Density-matrix bounds for FBP⁻ as F–B–P bends, (4e, 4o)

The model geometry is linear, with these bond lengths in Å: B–F 1.34; B–P 1.69. From there the angle F–B–P is set to θ = 90°, 105°, 120°, 135°, 150°, 165° and 180°. At each point H is the Coulomb Hamiltonian of 4 electrons in the 4 natural orbitals of a ¹A′ CASSCF/cc-pVDZ solution, with 13 inner orbitals (11 a′, 2 a″) kept full. This finite model is defined by its integrals in double precision, and its lower bounds say nothing about the continuum.

Orbitals at 165° (Cs labels; main atomic weights):
1 (a″): π(B–P); P 3p 67%, B 2p 31%
2 (a′): in-plane π(B–P); P 3p 61%, B 2p 27%
3 (a′): in-plane π*(B–P); B 2p 48%, P 3p 36%
4 (a″): π*(B–P); B 2p 60%, P 3p 32%

E(θ) is H's lowest singlet eigenvalue, in millihartree (mEh) from −464.887 hartree. The correlation energy will mean its depth below the restricted Hartree–Fock solution of H that is reached from Φ, the closed-shell determinant of these orbitals with most weight in that state. How do the lower bounds hold up along this path, and do MP2 or coupled cluster fall below them?

Energy bounds are rounded outwards (lower ones down, upper ones up), and MP2, CCSD and CCSD(T) energies towards E. The bounds' gaps, and the percentages that follow, come from the printed numbers.

⟨H⟩ is linear in the one- and two-electron density matrices (the moments), so its minimum under conditions that every state obeys is a lower bound, here certified in interval arithmetic. The minimizing moments are called the optimum. With annihilators a, occupations n = a†a and their total N, ⟨B†B⟩ ≥ 0 for any linear combination B of monomials aa (D), a†a† (Q) or a†a (G). For aaa (T1) or a†aa (T2), the three-electron terms cancel in ⟨B†B + BB†⟩ ≥ 0. The moments are spin-invariant, and obey the sum rules ⟨X(N − 4)⟩ = ⟨XS_z⟩ = 0 for X = 1 or a†a.

Full CI gives the trial state Ψ (¹A′), which is numerically exact, so the gaps below are the lower bounds' own slack.
θ | natural occupations | weight of Φ | correlation energy | E ≤
90° | 1.92 1.27 0.73 0.08 | 0.61 | 94.1 | 101.414
105° | 1.93 1.69 0.31 0.07 | 0.82 | 75.7 | 45.503
120° | 1.94 1.83 0.17 0.06 | 0.89 | 64.3 | 4.624
135° | 1.94 1.88 0.11 0.06 | 0.91 | 56.7 | −22.383
150° | 1.94 1.91 0.08 0.06 | 0.93 | 50.7 | −38.591
165° | 1.95 1.93 0.06 0.06 | 0.94 | 46.0 | −46.374
180° | 1.95 1.95 0.05 0.05 | 0.95 | 42.3 | −47.012

Lower bounds, with each gap as a share of the correlation energy:
θ | DQ | DQG | DQG+T1 | DQG+T1+T2
90° | −55.9 (167%) | 98.41 (3.2%) | 100.943 (0.50%) | 101.389 (0.027%)
105° | −102.0 (195%) | 41.33 (5.5%) | 44.019 (2.0%) | 45.133 (0.49%)
120° | −134.6 (217%) | 1.24 (5.3%) | 3.087 (2.4%) | 4.199 (0.66%)
135° | −151.7 (228%) | −24.98 (4.6%) | −23.736 (2.4%) | −22.768 (0.68%)
150° | −158.1 (236%) | −40.588 (3.9%) | −39.743 (2.3%) | −38.930 (0.67%)
165° | −156.6 (240%) | −47.889 (3.3%) | −47.365 (2.2%) | −46.685 (0.68%)
180° | −150.4 (244%) | −48.229 (2.9%) | −47.932 (2.2%) | −47.334 (0.76%)
mean seconds | 0.02 | 0.03 | 0.04 | 0.08

Next is the DQG optimum, uncertified. An eigenvalue is the least value of a condition's mean square over B with coefficients of norm 1 (– if above −10⁻⁵).
θ | DQG gap | largest difference from Ψ's occupations | T1 eigenvalue | T2 eigenvalue | gap closed by T1
90° | 3.004 | 0.013 | −0.013 | −0.019 | 84%
105° | 4.173 | 0.016 | −0.015 | −0.022 | 64%
120° | 3.384 | 0.016 | −0.011 | −0.017 | 55%
135° | 2.597 | 0.011 | −0.0082 | −0.013 | 48%
150° | 1.997 | 0.0084 | −0.0079 | −0.012 | 42%
165° | 1.515 | 0.0064 | −0.0062 | −0.010 | 35%
180° | 1.217 | 0.0051 | −0.0024 | −0.0038 | 24%

At 90°, Ψ has the leading weights |2200⟩ 0.607, |2020⟩ 0.340, |1111⟩ 0.027 (digits are occupations of that point's natural orbitals, in order). The DQG optimum violates T1, for example on orbitals 2, 3 [mixed] and 4 [π*(B–P)]. Take B₁ = a₄↑a₃↓a₃↑, B₂ = a₄↑a₂↓a₂↑ and B₃ = a₄↑a₃↑a₂↓ (braces are anticommutators).
rounded mean of | Ψ | DQG
{B₁†, B₁} = n₃↑n₃↓n₄↑ + (1−n₃↑)(1−n₃↓)(1−n₄↑) = 1 − n₃↑ − n₃↓ − n₄↑ + n₃↑n₃↓ + n₃↑n₄↑ + n₃↓n₄↑ | 0.618 | 0.627
{B₂†, B₂} = n₂↑n₂↓n₄↑ + (1−n₂↑)(1−n₂↓)(1−n₄↑) | 0.354 | 0.356
{B₃†, B₃} = n₂↓n₃↑n₄↑ + (1−n₂↓)(1−n₃↑)(1−n₄↑) | 0.001 | −0.001
{B₁†, B₂} = [n₄↑ + (1−n₄↑)]a†₃↑a†₃↓a₂↓a₂↑ = a†₃↑a†₃↓a₂↓a₂↑ | −0.466 | −0.471
{B₁†, B₃} = −[n₃↑n₄↑ − (1−n₃↑)(1−n₄↑)]a†₃↓a₂↓ = (1 − n₃↑ − n₄↑)a†₃↓a₂↓ | −0.004 | 0.011
{B₂†, B₃} = −[n₂↓n₄↑ − (1−n₂↓)(1−n₄↑)]a†₂↑a₃↑ = (1 − n₂↓ − n₄↑)a†₂↑a₃↑ | 0.004 | 0.002
The last column's −0.001 for B₃ is already impossible, and the cross terms make it worse. For B = 2B₁ + 3B₂ − 4B₃, ⟨B†B + BB†⟩ = 4×0.627 + 9×0.356 − 16×0.001 − 12×0.471 − 16×0.011 − 24×0.002 = −0.180, against 0.050 in Ψ. Alone, this 3×3 block gives E ≥ 99.12, closing 24% of the gap.

At 105°, where the DQG gap is largest in mEh, Ψ has the leading weights |2200⟩ 0.818, |2020⟩ 0.135, |1111⟩ 0.026. The DQG optimum violates T1, for example on orbitals 1 [π(B–P)], 2 [in-plane π(B–P)], 3 [in-plane π*(B–P)] and 4 [π*(B–P)]. Take B₁ = a₃↓a₂↑a₁↑ and B₂ = a₄↑a₁↓a₁↑.
rounded mean of | Ψ | DQG
{B₁†, B₁} = n₁↑n₂↑n₃↓ + (1−n₁↑)(1−n₂↑)(1−n₃↓) = 1 − n₁↑ − n₂↑ − n₃↓ + n₁↑n₂↑ + n₁↑n₃↓ + n₂↑n₃↓ | 0.001 | 0.001
{B₂†, B₂} = n₁↑n₁↓n₄↑ + (1−n₁↑)(1−n₁↓)(1−n₄↑) | 0.002 | −0.001
{B₁†, B₂} = [n₁↑ + (1−n₁↑)]a†₂↑a†₃↓a₄↑a₁↓ = a†₂↑a†₃↓a₄↑a₁↓ | 0.001 | 0.006
The last column's −0.001 for B₂ is already impossible, and the cross term makes it worse. For B = B₁ − B₂, ⟨B†B + BB†⟩ = 0.001 − 0.001 − 2×0.006 = −0.012, against 0.001 in Ψ. Alone, this 2×2 block gives E ≥ 42.01, closing 16% of the gap.

At 165°, Ψ has the leading weights |2200⟩ 0.942, |1111⟩ 0.020, |2020⟩ 0.020. The DQG optimum violates T1, for example on orbitals 1 [π(B–P)], 2 [in-plane π(B–P)], 3 [in-plane π*(B–P)] and 4 [π*(B–P)]. Take B₁ = a₃↓a₂↑a₁↑ and B₂ = a₄↑a₁↓a₁↑.
rounded mean of | Ψ | DQG
{B₁†, B₁} = n₁↑n₂↑n₃↓ + (1−n₁↑)(1−n₂↑)(1−n₃↓) = 1 − n₁↑ − n₂↑ − n₃↓ + n₁↑n₂↑ + n₁↑n₃↓ + n₂↑n₃↓ | 0.0055 | 0.0066
{B₂†, B₂} = n₁↑n₁↓n₄↑ + (1−n₁↑)(1−n₁↓)(1−n₄↑) | 0.0018 | −0.0014
{B₁†, B₂} = [n₁↑ + (1−n₁↑)]a†₂↑a†₃↓a₄↑a₁↓ = a†₂↑a†₃↓a₄↑a₁↓ | −0.0029 | −0.0059
The last column's −0.0014 for B₂ is already impossible, and the cross term makes it worse. For B = B₁ + B₂, ⟨B†B + BB†⟩ = 0.0066 − 0.0014 − 2×0.0059 = −0.0066, against 0.0015 in Ψ. Alone, this 2×2 block gives E ≥ −47.730, closing 10% of the gap.

MP2, CCSD (iterated from the CISD amplitudes) and CCSD(T) are floating-point values for the same H, on the restricted Hartree–Fock solution that Φ relaxes to. A value below a lower bound is marked with the first rung that shows it. Unmarked values lie above E.
θ | HOMO–LUMO gap (hartree) | MP2 | CCSD | CCSD(T)
90° | 0.24 | 165.2 | 106.1 | 91.7 < DQG
105° | 0.32 | 76.2 | 46.62 | 45.84
120° | 0.37 | 24.6 | 5.58 | 5.10
135° | 0.41 | −6.9 | −21.40 | −21.95
150° | 0.46 | −25.7 | −37.67 | −38.21
165° | 0.50 | −35.1 | −45.55 | −46.05
180° | 0.51 | −36.8 | −46.23 | −46.72
CCSD(T) is below this H's exact energy at 90°, by at least 101.389 − 91.7 = 9.689 mEh (10% of the correlation energy).

One point's lower bound and another's upper bound enclose E(90°) − E(180°), which the trial energies put at 148.426.
conditions | at least | at most | width over that
DQG | 98.41 − (−47.012) = 145.422 | 101.414 − (−48.229) = 149.643 | 2.8%
DQG+T1 | 100.943 − (−47.012) = 147.955 | 101.414 − (−47.932) = 149.346 | 0.94%
DQG+T1+T2 | 101.389 − (−47.012) = 148.401 | 101.414 − (−47.334) = 148.748 | 0.23%
DQG+T1+T2 proves that 180° is the lowest of these points in this orbital space, whereas DQG+T1 cannot rule out 165°.